One electron on the bare nuclei of CH₄Cl₂Si (SMILES [SiH3]C(Cl)Cl)

The 8 nuclei of CH₄Cl₂Si are fixed by this idealized Z-matrix, in bohr and degrees:
Si1
C2 Si1 3.45
Cl3 C2 3.35 Si1 110
Cl4 C2 3.35 Si1 110 Cl3 120
H5 Si1 2.8 C2 113 Cl3 −60
H6 Si1 2.8 C2 111 Cl3 60
H7 Si1 2.8 C2 111 Cl3 180
H8 C2 2.05 Si1 112 H5 180
One nonrelativistic electron in ℝ³ has H = −½Δ − Σ Zᵢ/rᵢ in atomic units. We enclose the deepest levels of this ion, CH₄Cl₂Si⁵⁷⁺.

Bounds are rounded outwards (lower ones down, upper ones up). Percentages come from the printed numbers.

Near a nucleus Z, the other 7 attract by Φ + U₁ + U₂ + …, where the multipole Uₗ has the angular mean square (Mₗrˡ)²/(2l+1), so M₁ is the field. Its 1s level should be near e = −Z²/2 − Φ. Distances are shown rounded, but all sums use them unrounded.
Si1: Φ = 6/3.45 + 2×17/5.57 + 3×1/2.8 + 1/4.63 ≈ 9.130, so e ≈ −107.130. The fields, 0.55 from Cl3, 0.55 from Cl4, 0.50 from C2, 0.13 from H5 and 3 more, combine to M₁ = 1.34; M₂ = 0.229 and M₃ = 0.077.
Cl3 and Cl4: Φ = 14/5.57 + 6/3.35 + 17/5.45 + 1/6.39 + 1/6.31 + 1/8.03 + 1/4.43 ≈ 8.087, so e ≈ −152.587. The fields at Cl3, 0.57 from Cl4, 0.53 from C2, 0.45 from Si1, 0.051 from H8 and 3 more, combine to M₁ = 1.48; M₂ = 0.272 and M₃ = 0.055.

Cutting space into disjoint balls and their exterior, with Neumann conditions, lowers every level. For a nucleus alone in a ball of radius d, the slopes of hydrogen's regular s and p solutions at Zd give floors, in units of Z²: Cl (d = 0.9) has its first two levels above −0.501×289 and −0.126×289; Si (d = 1) has its first two levels above −0.501×196 and −0.127×196; C (d = 0.7) has no level under −0.522×36; H (d = 0.6) has no level under −2.557. In Cl3's ball the others attract by at most Σ Z/(distance − 0.9) ≈ 14/4.67 + 6/2.45 + 17/4.55 + 1/5.49 + 1/5.41 + 1/7.13 + 1/3.53, which rounds up to 10.0. The exterior's potential is harmonic, so it is lowest on some ball's surface. For each ball, here are that attraction, the floors under its first two levels, and the floor under the potential on its surface.
ball | others | first | second | surface
Si1 | 11.9 | −110.1 | −36.8 | −25.9
C2 | 19.4 | −38.2 | – | −28.0
Cl3, Cl4 | 10.0 | −154.8 | −46.5 | −28.9
H8 (the worst H) | 17.1 | −19.7 | – | −18.8
So at most 3 levels lie under ρ = −46.5, set by Cl3's second level, and the ground energy is at least −154.8, against −1682 for the united atom. The balls tried give no ρ a full hartree above the 1s levels of C, so those aren't enclosed.

With that count, Temple's lower bound lies about σ²/(−46.5 − e) under the energy of a trial function with variance σ². A plain 1s has σ² ≈ M₁²/Z² + 9M₂²/2Z⁴ + 45M₃²/Z⁶. The factor 1 + Σ Uₗ(1/(lZ²) + r/((l+1)Z)), over l ≤ L, cancels those multipoles and gains about 9M₁²/4Z⁴ + 15M₂²/2Z⁶ + 525M₃²/8Z⁸.
Si1: σ² ≈ 1.34²/196 + 0.229²/8537 + 0.077²/167323 ≈ 0.0092, and with every remainder bounded it is at most 0.0092, costing 0.0092/60.6 = 0.00015. Polarizing gains 0.00011 + 5.2×10⁻⁸ + 2.6×10⁻¹⁰, and leaves σ² ≤ 7.2×10⁻⁶, 1.2×10⁻⁷, 8.0×10⁻⁸ for L = 1, 2, 3.
Cl3 and Cl4: σ² ≈ 1.48²/289 + 0.272²/18560 + 0.055²/536390 ≈ 0.0076, and with every remainder bounded it is at most 0.0077, costing 0.0077/106 = 7.3×10⁻⁵. Polarizing gains 5.9×10⁻⁵ + 2.3×10⁻⁸ + 2.8×10⁻¹¹, and leaves σ² ≤ 4.5×10⁻⁶, 3.2×10⁻⁸, 2.6×10⁻⁸ for L = 1, 2, 3.

Lehmann's method treats the 3 functions together: if (H−λ)(H−ρ) is negative on the span of m of them, m levels lie between λ and ρ. Terms between sites are bounded by Cauchy–Schwarz. This and Ritz's upper bounds take 0.3 s of interval arithmetic. The table has each level's enclosure without polarization, its widths before rounding as L grows, and the best enclosure.
level | near | L=0 | widths at L=1, 2, 3 | best | width/Φ
1 | Cl3/Cl4 | [−152.587186, −152.587112] | 4×10⁻⁸, 3×10⁻¹⁰, 2×10⁻¹⁰ | [−152.587172148, −152.587172147] | 1×10⁻⁸%
2 | Cl3/Cl4 | [−152.587186, −152.587112] | 4×10⁻⁸, 3×10⁻¹⁰, 2×10⁻¹⁰ | [−152.587172148, −152.587172147] | 1×10⁻⁸%
3 | Si1 | [−107.13041, −107.13025] | 1×10⁻⁷, 2×10⁻⁹, 1×10⁻⁹ | [−107.130363351, −107.130363349] | 2×10⁻⁸%

Cl3 and Cl4, 5.45 apart, have an element of H − e of at most 7×10⁻¹⁷ between their functions. Levels 1 and 2 aren't resolved, and differ by at most 1.0×10⁻⁹. To more digits Si1's e is in [−107.1302580, −107.1302579], so level 3 lies between 0.000105 and 0.000106 below it. The balls' −154.8 was 1.5% too low.